What the relaxed density matrices get wrong

Example 1: nitrous acid with its O1–N bond stretched to 1.85 Å, in 6-31G

Nitrous acid (HNO₂, SMILES ON=O, with its heavy atoms numbered from the left), with its O1–N bond stretched from 1.33 to 1.85 Å. Its nuclei are fixed at these points, in Å:
O1 −0.2 −1.357 0
N 0.586 0.318 0
O3 −0.164 1.247 0
H −1.186 −1.338 0
We keep 18 electrons in 26 localized RHF/6-31G orbitals, and freeze 6 core electrons. Filled in Hartree–Fock: 1 = sp(O1), 2 = pz(O1), 3 = σ(O1–N), 4 = σ(O1–H), 5 = sp(N), 6 = σ(N–O3), 7 = πz(N–O3), 8 = sp(O3), 9 = p(O3). Empty: 10 = σ*(O1–N), 11 = σ*(O1–H), 12 = σ*(N–O3), 13 = πz*(N–O3). Outer (empty, and beyond the valence shells): 14–17 = s, px, py, pz on O1; 18–21 = s, px, py, pz on N; 22–25 = s, px, py, pz on O3; 26 = s on H.

H is the Hamiltonian in these orbitals, defined by its integrals rounded to doubles, and E₀ is its lowest singlet energy, in this finite basis and not the continuum. Energies are in millihartree, measured from the Hartree–Fock energy, rounded to −204.46308 hartree. Hartree–Fock means the solution that our iterations reach, which need not be the lowest. Bounds are proved, rounding errors included, and other numbers are only computed. The bounds are rounded outwards, and the windows between them come from the printed numbers. A solve can stop short of its optimum, usually by under 0.1 millihartree, so two solves of the same program can differ slightly.

A lower bound L comes from a semidefinite program that writes H − L as a sum of squares, plus terms that vanish at this electron number and spin. The P, Q and G conditions supply the squares O†O in which O is a sum of terms a_p a_q (P), of terms a†_p a†_q (Q), or of terms a†_p a_q and a constant (G). The T2′ condition supplies (C + u)†(C + u) + (C + v)(C + v)†, whose three-body parts cancel. Here C is a sum of cubic terms a†_p a_q a_r, and u and v are sums of single annihilators. We use the doublet part of T2′, in which C has spin ½ and is a sum of terms E_pq a_r, where E_pq = a†_p↑ a_q↑ + a†_p↓ a_q↓. The dual program minimizes the energy over one- and two-electron density matrices that give the vanishing terms a zero mean and no allowed square a negative one. No real state need have these relaxed density matrices. A square's mean is a quadratic form in its coefficients, so each condition says that this form's matrix has no negative eigenvalue. To write it, we normal-order the terms with respect to Hartree–Fock, and count distinct products of spin-orbital operators as orthonormal.

An upper bound comes from a trial state, for which we try two or more choices of orbitals and starting point, suggested by a rough solve with T2′, and keep the most promising. Apart from the bound, we compute the state's second-order perturbation correction, from a random sample of its terms if there are too many to sum. After the rough solve, each solve starts near the trial state's density matrices or from an earlier solution, so a relaxed value that hardly affects the lower bound can stay too close to the trial state's.

A selected-CI trial state of about 2 million determinants in localized orbitals gives E₀ ≤ −443.3, and second-order perturbation theory would lower its energy by 4.4. In the tables of lower bounds, each row adds its own conditions to P, Q and G. Some rows restrict the index triples pqr of C, but not u and v. Occupied means filled in Hartree–Fock, and outer orbitals are the empty ones beyond the valence shells. Before the bound comes the lowest eigenvalue of the added matrix at the relaxed density matrices of P, Q and G, in thousandths. A negative eigenvalue is a violation, and any above −0.05 is shown as 0.
conditions | T2′ triples | lowest eigenvalue | E₀ ≥ | window
(a) P, Q and G alone | 0 | – | −557.6 | 114.3
(b) T2′ with at least two indices occupied | 4860 | −31.5 | −516.8 | 73.5
(c) T2′ with p occupied | 6084 | −36.1 | −512.9 | 69.6
(d) T2′ in full | 17576 | −49.1 | −453.9 | 10.6

To see how each relaxation gets below the truth, we compare its density matrices with the trial state's, which are themselves only approximate. Write H as its Hartree–Fock energy plus the Fock operator and the repulsion, both normal-ordered with respect to Hartree–Fock. The class (pq|rs) holds the repulsion's terms that move one electron from q to p and another from s to r, and their adjoints, where f is a filled spin orbital and e an empty one. These are their means.
part of H | trial state | (a) | (b) | (c) | (d)
Fock operator | 521.5 | 769.9 | 750.3 | 738.1 | 585.6
(fe|fe), double excitations | −808.3 | −989.6 | −893.8 | −895.1 | −820.7
(fe|ef), exchange between a hole and a particle | 244.9 | 335.4 | 320.6 | 308.8 | 258.2
(ff|ee), attraction between a hole and a particle | −658.3 | −1454.3 | −1164.2 | −1119.8 | −747.3
(ff|ff), scattering of two holes | 182.8 | 501.8 | 353.0 | 334.2 | 205.2
(ee|ee), scattering of two particles | 185.2 | 495.4 | 365.2 | 345.7 | 209.5
(ff|fe), a hole making a particle–hole pair | −52.4 | −107.0 | −102.6 | −92.9 | −70.0
(ee|fe), a particle making a particle–hole pair | −58.8 | −109.4 | −145.4 | −131.8 | −74.5
total, before rounding | −443.3 | −557.7 | −516.8 | −512.8 | −454.0
A total can fall slightly below its proved lower bound, as the relaxed density matrices aren't fully converged.

The Fock operator charges for moving electrons. These are the changes in occupation from Hartree–Fock, in thousandths, for some of the orbitals.
orbital | trial state | (a) | (b) | (c) | (d)
1 sp(O1) | −21 | −36 | −36 | −37 | −25
2 pz(O1) | −87 | −189 | −197 | −173 | −126
3 σ(O1–N) | −141 | −179 | −196 | −179 | −149
4 σ(O1–H) | −30 | −40 | −37 | −42 | −33
5 sp(N) | −42 | −78 | −73 | −73 | −49
6 σ(N–O3) | −29 | −35 | −32 | −37 | −31
7 πz(N–O3) | −89 | −98 | −96 | −105 | −92
8 sp(O3) | −18 | −27 | −24 | −29 | −20
9 p(O3) | −75 | −131 | −134 | −125 | −89
10 σ*(O1–N) | 207 | 263 | 289 | 268 | 227
11 σ*(O1–H) | 30 | 46 | 46 | 39 | 33
12 σ*(N–O3) | 37 | 48 | 52 | 45 | 40
13 πz*(N–O3) | 157 | 295 | 290 | 312 | 201
14 outer s(O1) | 8 | 11 | 10 | 10 | 8
15 outer px(O1) | 6.4 | 9.5 | 8.6 | 8.4 | 7.0
18 outer s(N) | 9 | 15 | 14 | 12 | 10
19 outer px(N) | 7 | 13 | 12 | 10 | 8
26 outer s(H) | 2.0 | 4.7 | 4.2 | 3.5 | 2.4

Next we sort the amplitudes ⟨a†_a↑ a†_b↓ a_j↓ a_i↑⟩ of the double excitations by their size in the trial state. The entries are the sums of their squares, in thousandths.
size (leaving out those under 0.0003) | number | trial state | (a) | (b) | (c) | (d)
over 0.03 | 22 | 99.3 | 127 | 110 | 108 | 95.5
0.01 to 0.03 | 162 | 40.6 | 67.8 | 53.2 | 56.8 | 42.8
0.003 to 0.01 | 634 | 19.2 | 53.1 | 32.0 | 34.4 | 21.4
0.001 to 0.003 | 1379 | 4.61 | 25.7 | 10.1 | 11.4 | 5.72
0.0003 to 0.001 | 2426 | 0.84 | 10 | 2.5 | 3.7 | 1.2

Last, in each class, some of the single means that P, Q and G get most wrong. Each is of a†_p↑ a†_r↓ a_s↓ a_q↑, normal-ordered and in thousandths, and comes after its coefficient (pq|rs) in H.

Double excitations:
p,q,r,s | (pq|rs) | trial state | (a) | (b) | (c) | (d)
2,13,3,10: pz(O1), πz*(N–O3), σ(O1–N), σ*(O1–N) | −39 | 63.6 | 90.2 | 86.9 | 82.6 | 69.7
2,13,9,10: pz(O1), πz*(N–O3), p(O3), σ*(O1–N) | −11 | 40.4 | 59.1 | 52.9 | 56.9 | 46.1
4,11,4,11: σ(O1–H), σ*(O1–H), σ(O1–H), σ*(O1–H) | 177 | −78.7 | −94.2 | −87.2 | −87.1 | −79.5
5,10,5,10: sp(N), σ*(O1–N), sp(N), σ*(O1–N) | 63 | −42.6 | −63.3 | −54.2 | −52.8 | −44.3
5,12,5,12: sp(N), σ*(N–O3), sp(N), σ*(N–O3) | 50 | −22.1 | −45.5 | −29.0 | −35.5 | −23.3
5,13,5,13: sp(N), πz*(N–O3), sp(N), πz*(N–O3) | 80 | −56.3 | −75.4 | −71.7 | −60.8 | −56.5
6,13,7,12: σ(N–O3), πz*(N–O3), πz(N–O3), σ*(N–O3) | 27 | −18.0 | −34.7 | −25.8 | −20.8 | −18.1
8,12,8,22: sp(O3), σ*(N–O3), sp(O3), outer s(O3) | −23 | 7.0 | 24.6 | 11.4 | 15.3 | 7.5
9,10,9,10: p(O3), σ*(O1–N), p(O3), σ*(O1–N) | 75 | −59.4 | −79.3 | −73.1 | −75.6 | −60.7

Exchange between a hole and a particle:
p,q,r,s | (pq|rs) | trial state | (a) | (b) | (c) | (d)
2,13,13,2: pz(O1), πz*(N–O3), πz*(N–O3), pz(O1) | 12 | 30.7 | 76.4 | 71.1 | 64.7 | 47.9
9,10,10,9: p(O3), σ*(O1–N), σ*(O1–N), p(O3) | 75 | 16.9 | 30.3 | 28.6 | 26.5 | 21.1

Attraction between a hole and a particle:
p,q,r,s | (pq|rs) | trial state | (a) | (b) | (c) | (d)
2,2,10,10: pz(O1), pz(O1), σ*(O1–N), σ*(O1–N) | 455 | −12.5 | −30.3 | −27.4 | −23.7 | −16.6
5,5,13,13: sp(N), sp(N), πz*(N–O3), πz*(N–O3) | 570 | −6.9 | −24.2 | −19.1 | −20.5 | −9.6
9,9,13,13: p(O3), p(O3), πz*(N–O3), πz*(N–O3) | 513 | −9.6 | −24.7 | −21.7 | −20.0 | −12.0

Scattering of two holes:
p,q,r,s | (pq|rs) | trial state | (a) | (b) | (c) | (d)
2,2,5,5: pz(O1), pz(O1), sp(N), sp(N) | 270 | 1.4 | 16.3 | 10.8 | 8.1 | 2.9
2,2,9,9: pz(O1), pz(O1), p(O3), p(O3) | 224 | 4.3 | 18.6 | 17.5 | 12.4 | 6.7
5,5,5,5: sp(N), sp(N), sp(N), sp(N) | 805 | 9.7 | 23.3 | 17.5 | 16.2 | 10.4
5,5,9,9: sp(N), sp(N), p(O3), p(O3) | 351 | 2.0 | 14.3 | 9.9 | 7.6 | 3.2

Scattering of two particles:
p,q,r,s | (pq|rs) | trial state | (a) | (b) | (c) | (d)
10,10,11,11: σ*(O1–N), σ*(O1–N), σ*(O1–H), σ*(O1–H) | 367 | 3.1 | 14.1 | 11.3 | 8.5 | 3.7
10,10,13,13: σ*(O1–N), σ*(O1–N), πz*(N–O3), πz*(N–O3) | 475 | 19.5 | 44.5 | 45.3 | 37.2 | 24.8
11,11,13,13: σ*(O1–H), σ*(O1–H), πz*(N–O3), πz*(N–O3) | 219 | 1.5 | 13.4 | 7.9 | 5.1 | 2.6

A hole making a particle–hole pair:
p,q,r,s | (pq|rs) | trial state | (a) | (b) | (c) | (d)
2,2,2,13: pz(O1), pz(O1), pz(O1), πz*(N–O3) | −64 | 4.4 | 14.7 | 16.9 | 13.8 | 8.4
2,2,3,10: pz(O1), pz(O1), σ(O1–N), σ*(O1–N) | 187 | −11.6 | −25.8 | −27.6 | −24.4 | −18.0
2,2,9,10: pz(O1), pz(O1), p(O3), σ*(O1–N) | 73 | −7.3 | −19.8 | −19.5 | −17.1 | −11.6

A particle making a particle–hole pair:
p,q,r,s | (pq|rs) | trial state | (a) | (b) | (c) | (d)
2,13,13,13: pz(O1), πz*(N–O3), πz*(N–O3), πz*(N–O3) | 36 | −2.0 | −11.5 | −13.7 | −10.4 | −5.6
3,10,13,13: σ(O1–N), σ*(O1–N), πz*(N–O3), πz*(N–O3) | −139 | 11.4 | 28.6 | 33.7 | 31.2 | 18.2
4,13,13,11: σ(O1–H), πz*(N–O3), πz*(N–O3), σ*(O1–H) | 1 | 1.5 | 9.9 | 7.3 | 4.7 | 2.5
9,10,13,13: p(O3), σ*(O1–N), πz*(N–O3), πz*(N–O3) | −17 | 4.9 | 18.4 | 19.9 | 17.4 | 9.4

With P, Q and G alone, 18 of the 28 errors here that have a nonzero coefficient lower the energy. Over whole classes, that relaxation's errors are 248.4 in the Fock operator, −181.3 in the double excitations, 90.5 in the exchange, −796.0 + 319.0 + 310.2 = −166.8 in the attraction and scattering together, and −54.6 − 50.6 = −105.2 in the last two classes.

Example 2: germane with its Ge–H2, Ge–H3, Ge–H4 and Ge–H5 bonds stretched to 3.20 Å, in 6-31G

The definitions and methods carry over from above, with every symbol now referring to this example.

Germane (GeH₄, SMILES [GeH4]), with its Ge–H2, Ge–H3, Ge–H4 and Ge–H5 bonds stretched from 1.48 to 3.20 Å. Its nuclei are fixed at these points, in Å:
Ge 0 0 0
H2 1.848 1.848 −1.848
H3 −1.848 1.848 1.848
H4 −1.848 −1.848 −1.848
H5 1.848 −1.848 1.848
We keep 8 electrons in 21 localized RHF/6-31G orbitals, and freeze 28 core electrons. Filled in Hartree–Fock: 1 = s(Ge), 2 = σ(Ge–H2), 3 = σ(H3–Ge–H4), 4 = σ(Ge–H5). Empty: 5 = σ*(H2–Ge–H5), 6 = σ*(Ge–H3), 7 = σ*(Ge–H4), 8 = s(H2) + s(H3) + s(H4) + s(H5). Outer (empty, and beyond the valence shells): 9–17 = s, px, py, pz, dxy, dyz, dz², dxz, dx²−y² on Ge; 18 = s on H2; 19 = s on H3; 20 = s on H4; 21 = s on H5.

Energies are in millihartree, measured from the Hartree–Fock energy, rounded to −2076.66848 hartree.

A selected-CI trial state of about 1.1 million determinants in atom-centred orbitals gives E₀ ≤ −362.3, and second-order perturbation theory would lower its energy by 0.01.
conditions | T2′ triples | lowest eigenvalue | E₀ ≥ | window
(a) P, Q and G alone | 0 | – | −387.6 | 25.3
(b) T2′ with q or r occupied | 3192 | −81.2 | −375.6 | 13.3
(c) T2′ in full | 9261 | −123.9 | −367.7 | 5.4

part of H | trial state | (a) | (b) | (c)
Fock operator | 524.1 | 536.0 | 543.1 | 538.1
(fe|fe), double excitations | −342.1 | −399.5 | −333.9 | −328.8
(fe|ef), exchange between a hole and a particle | 256.1 | 289.9 | 262.8 | 258.1
(ff|ee), attraction between a hole and a particle | −1546.6 | −1625.2 | −1608.6 | −1563.0
(ff|ff), scattering of two holes | 453.7 | 504.9 | 472.5 | 455.1
(ee|ee), scattering of two particles | 501.2 | 533.0 | 523.2 | 505.7
(ff|fe), a hole making a particle–hole pair | −88.6 | −124.3 | −101.8 | −99.3
(ee|fe), a particle making a particle–hole pair | −120.1 | −102.5 | −132.8 | −133.6
total, before rounding | −362.4 | −387.5 | −375.6 | −367.8
A total can fall slightly below its proved lower bound, as the relaxed density matrices aren't fully converged.

These are the changes in occupation from Hartree–Fock, in thousandths, for some of the orbitals.
orbital | trial state | (a) | (b) | (c)
1 s(Ge) | −53 | −107 | −67 | −65
2 σ(Ge–H2) | −675 | −642 | −688 | −684
3 σ(H3–Ge–H4) | −675 | −643 | −688 | −684
5 σ*(H2–Ge–H5) | 388 | 380 | 393 | 396
6 σ*(Ge–H3) | 388 | 380 | 393 | 396
8 | 867 | 838 | 891 | 880
9 outer s(Ge) | 6 | 10 | 11 | 7
10 outer px(Ge) | 7.4 | 9.7 | 9.4 | 7.9
13 outer dxy(Ge) | 0.2 | 0.1 | 0.2 | 0.2
18 outer s(H2) | 4.3 | 4.3 | 4.6 | 4.4

Next we sort the amplitudes ⟨a†_a↑ a†_b↓ a_j↓ a_i↑⟩ of the double excitations by their size in the trial state.
size (leaving out those under 0.0003) | number | trial state | (a) | (b) | (c)
over 0.03 | 74 | 322 | 390 | 287 | 286
0.01 to 0.03 | 32 | 8.25 | 18.1 | 12.1 | 9.32
0.003 to 0.01 | 223 | 6.16 | 25.0 | 9.05 | 7.13
0.001 to 0.003 | 460 | 1.53 | 6.78 | 2.20 | 1.60
0.0003 to 0.001 | 629 | 0.26 | 1.1 | 0.45 | 0.29

Last, in each class, some of the single means that P, Q and G get most wrong.

Double excitations:
p,q,r,s | (pq|rs) | trial state | (a) | (b) | (c)
1,5,1,5: s(Ge), σ*(H2–Ge–H5), s(Ge), σ*(H2–Ge–H5) | 57 | −44.6 | −90.0 | −55.6 | −50.0
1,6,1,6: s(Ge), σ*(Ge–H3), s(Ge), σ*(Ge–H3) | 57 | −44.9 | −90.0 | −55.5 | −50.2
1,8,2,5: s(Ge), [s(H2) + s(H3) + s(H4) + s(H5)], σ(Ge–H2), σ*(H2–Ge–H5) | 13 | −6.3 | −28.1 | −9.7 | −8.4
1,8,3,7: s(Ge), [s(H2) + s(H3) + s(H4) + s(H5)], σ(H3–Ge–H4), σ*(Ge–H4) | 14 | −9.2 | −30.9 | −12.2 | −10.9
2,5,4,5: σ(Ge–H2), σ*(H2–Ge–H5), σ(Ge–H5), σ*(H2–Ge–H5) | −22 | 41.6 | 74.8 | 59.4 | 50.1
2,6,4,7: σ(Ge–H2), σ*(Ge–H3), σ(Ge–H5), σ*(Ge–H4) | 0 | 14.1 | −16.1 | −0.3 | 5.0
3,7,3,6: σ(H3–Ge–H4), σ*(Ge–H4), σ(H3–Ge–H4), σ*(Ge–H3) | −22 | 39.9 | 73.3 | 58.1 | 48.8
3,5,4,6: σ(H3–Ge–H4), σ*(H2–Ge–H5), σ(Ge–H5), σ*(Ge–H3) | 2 | 0.0 | −27.2 | −14.2 | −8.2

Exchange between a hole and a particle:
p,q,r,s | (pq|rs) | trial state | (a) | (b) | (c)
3,8,8,3: σ(H3–Ge–H4), [s(H2) + s(H3) + s(H4) + s(H5)], [s(H2) + s(H3) + s(H4) + s(H5)], σ(H3–Ge–H4) | 86 | 6.8 | 21.5 | 17.7 | 11.5
8,2,2,8: [s(H2) + s(H3) + s(H4) + s(H5)], σ(Ge–H2), σ(Ge–H2), [s(H2) + s(H3) + s(H4) + s(H5)] | 88 | 6.1 | 20.8 | 16.9 | 10.8

Attraction between a hole and a particle:
p,q,r,s | (pq|rs) | trial state | (a) | (b) | (c)
2,2,8,8: σ(Ge–H2), σ(Ge–H2), [s(H2) + s(H3) + s(H4) + s(H5)], [s(H2) + s(H3) + s(H4) + s(H5)] | 213 | −202.5 | −167.7 | −199.8 | −199.0
8,8,3,3: [s(H2) + s(H3) + s(H4) + s(H5)], [s(H2) + s(H3) + s(H4) + s(H5)], σ(H3–Ge–H4), σ(H3–Ge–H4) | 211 | −200.3 | −164.8 | −197.3 | −196.7
8,8,4,4: [s(H2) + s(H3) + s(H4) + s(H5)], [s(H2) + s(H3) + s(H4) + s(H5)], σ(Ge–H5), σ(Ge–H5) | 213 | −202.6 | −167.7 | −199.7 | −199.0

Scattering of two holes:
p,q,r,s | (pq|rs) | trial state | (a) | (b) | (c)
1,1,3,3: s(Ge), s(Ge), σ(H3–Ge–H4), σ(H3–Ge–H4) | 212 | 8.5 | 38.4 | 15.3 | 11.4
2,3,3,4: σ(Ge–H2), σ(H3–Ge–H4), σ(H3–Ge–H4), σ(Ge–H5) | 32 | 21.3 | 52.1 | 16.8 | 17.9
4,4,2,2: σ(Ge–H5), σ(Ge–H5), σ(Ge–H2), σ(Ge–H2) | 151 | 125.4 | 81.0 | 135.4 | 129.4

Scattering of two particles:
p,q,r,s | (pq|rs) | trial state | (a) | (b) | (c)
5,8,5,8: σ*(H2–Ge–H5), [s(H2) + s(H3) + s(H4) + s(H5)], σ*(H2–Ge–H5), [s(H2) + s(H3) + s(H4) + s(H5)] | 47 | 15.7 | 37.0 | 5.2 | 13.3
6,6,6,6: σ*(Ge–H3), σ*(Ge–H3), σ*(Ge–H3), σ*(Ge–H3) | 301 | 90.6 | 111.5 | 104.9 | 94.1
8,8,8,8 | 245 | 240.5 | 196.5 | 239.6 | 225.7

A hole making a particle–hole pair:
p,q,r,s | (pq|rs) | trial state | (a) | (b) | (c)
2,2,2,8: σ(Ge–H2), σ(Ge–H2), σ(Ge–H2), [s(H2) + s(H3) + s(H4) + s(H5)] | 80 | −13.9 | −39.7 | −26.7 | −21.7
2,8,2,1: σ(Ge–H2), [s(H2) + s(H3) + s(H4) + s(H5)], σ(Ge–H2), s(Ge) | 20 | −5.4 | 12.7 | −3.2 | −3.0
3,2,8,3: σ(H3–Ge–H4), σ(Ge–H2), [s(H2) + s(H3) + s(H4) + s(H5)], σ(H3–Ge–H4) | −52 | 8.8 | 26.8 | 17.7 | 14.1

A particle making a particle–hole pair:
p,q,r,s | (pq|rs) | trial state | (a) | (b) | (c)
5,8,4,8: σ*(H2–Ge–H5), [s(H2) + s(H3) + s(H4) + s(H5)], σ(Ge–H5), [s(H2) + s(H3) + s(H4) + s(H5)] | −44 | 10.7 | −1.3 | 10.4 | 10.8
6,6,1,6: σ*(Ge–H3), σ*(Ge–H3), s(Ge), σ*(Ge–H3) | −1 | −1.0 | 13.9 | 6.7 | 1.5
8,2,8,5: [s(H2) + s(H3) + s(H4) + s(H5)], σ(Ge–H2), [s(H2) + s(H3) + s(H4) + s(H5)], σ*(H2–Ge–H5) | 44 | −10.7 | 1.3 | −10.4 | −10.9

With P, Q and G alone, 12 of the 24 errors here that have a nonzero coefficient lower the energy. Over whole classes, that relaxation's errors are 11.9 in the Fock operator, −57.4 in the double excitations, 33.8 in the exchange, −78.6 + 51.2 + 31.8 = 4.4 in the attraction and scattering together, and −35.7 + 17.6 = −18.1 in the last two classes.